Young-diagram inequalities for an SU(3) strip with three sites and one pentagon per cell

For each n ∈ ℤ, the sites aₙ, bₙ and cₙ have three states (colours), P swaps two sites, and

H = Σₙ [P(aₙ, cₙ) + P(bₙ, aₙ₊₁) + 2 P(aₙ, aₙ₊₁) + P(cₙ, bₙ₊₁)].

Bound the ground-state energy per cell, e, in exact rationals.

Bounds and percentage ranges are rounded outwards (lower ends down, upper ends up), but values after ≈ are rounded to the nearest. The gap and percentages come from the printed bounds.

Averaged over n, let x = ⟨P(aₙ, cₙ) + P(bₙ, aₙ₊₁)⟩/2, y = ⟨P(aₙ, aₙ₊₁)⟩ and z = ⟨P(cₙ, bₙ₊₁)⟩, so that e = 2x + 2y + z. A block here is two groups of sites, with one coupling inside each and one between them. The sum P(A) of all swaps in a group equals Σ(column − row) over the boxes of its Young diagram, which has at most three rows and is written by row lengths. The swaps across are P(A; B) = P(A ∪ B) − P(A) − P(B), and α⊗β → γ gives the diagrams of A, B and A ∪ B. A block's lowest level, averaged over its images under the lattice's symmetries, is a linear inequality on the means, and a linear program combines these.

Single bonds give x ≥ −1, y ≥ −1 and z ≥ −1, so e ≥ −2 − 2 − 1 = −5. Such blocks of three gain nothing in x, y and z alone.

Blocks of four sites:
- P(a₁, b₁, c₂; a₂) is least for [21]⊗[1] → [211], at −2 − 0 = −2, so 2x + y ≥ −2 (the last optimum had −3).
- P(a₁, b₁, a₃; a₂) is least for [21]⊗[1] → [211], at −2 − 0 = −2, so x + 2y ≥ −2 (was −3).
Then e = (2/3)(2x + y) + (2/3)(x + 2y) + z ≥ −4/3 − 4/3 − 1 = −11/3 ≈ −3.6667. An optimal point is x = −2/3, y = −2/3, z = −1.

Blocks of five sites:
- P(a₁, b₁, c₂, a₃; a₂) is least for [22]⊗[1] → [221], at −2 − 0 = −2, tied with [31]⊗[1] → [311], so x + y ≥ −1 (was −4/3).
Then e = 2(x + y) + z ≥ −2 − 1 = −3. An optimal point is x = −1, y = 0, z = −1. Such blocks of six gain nothing in x, y and z alone.

All two-group blocks of up to six among seven consecutive sites (ordered a₁, b₁, c₁, a₂, …), with 12 unknowns, stay at −3.

From above, take products of antisymmetrized blocks. A swap is −1 inside one, and between blocks its mean is the chance of equal colours. Periods of 1, 2, 3 and 4 cells were searched.
- Single sites, repeated every two cells: give colour 1 to a₁, b₁, colour 2 to c₁, a₂ and colour 3 to b₂, c₂. Then x = 0, y = 0 and z = 0, so e ≤ 0.
- Pairs, repeated every four cells: antisymmetrize a₁a₂ in colours {1, 2}, c₁b₂ in colours {1, 3}, c₂b₃ in colours {1, 3}, a₃a₄ in colours {2, 3}, c₃b₄ in colours {1, 3} and c₄b₅ in colours {1, 3}. Then x = 1/4, y = (−2×1 + 2×1/4)/4 = −3/8 and z = −1, so e ≤ −5/4 = −1.25.
- Up to three sites, repeated every three cells: antisymmetrize a₁a₂a₃ in a singlet, c₁b₂ in colours {1, 2}, c₂b₃ in colours {1, 2} and c₃b₄ in colours {1, 2}. Then x = 1/3, y = (−2×1 + 1/3)/3 = −5/9 and z = −1, so e ≤ −13/9 ≈ −1.4444.

Numerically, weighted clusters of 9 sites certify e ≥ −2.777 (0.6 s for the best cluster tried), and a matrix-product state of bond dimension 32 certifies e ≤ −2.332 (4 s). The gap between the rational bounds −3 and −13/9 is 1.56, about 39% of the best upper bound's depth below the infinite-temperature energy of 5/3. By the numerical bounds, the rational lower bound's own error is 14 to 43% of that gap.

The matrix-product state has x = −0.362, y = −0.373 and z = −0.864 (uncertified).

With coupling J on the x and z bonds, e = 2Jx + 2y + Jz. The inequalities above give:

J | optimal x, y, z | e ≥
0 to 1 | 0, −1, −1 | −2 − J
1 to 8 | −1, 0, −1 | −3J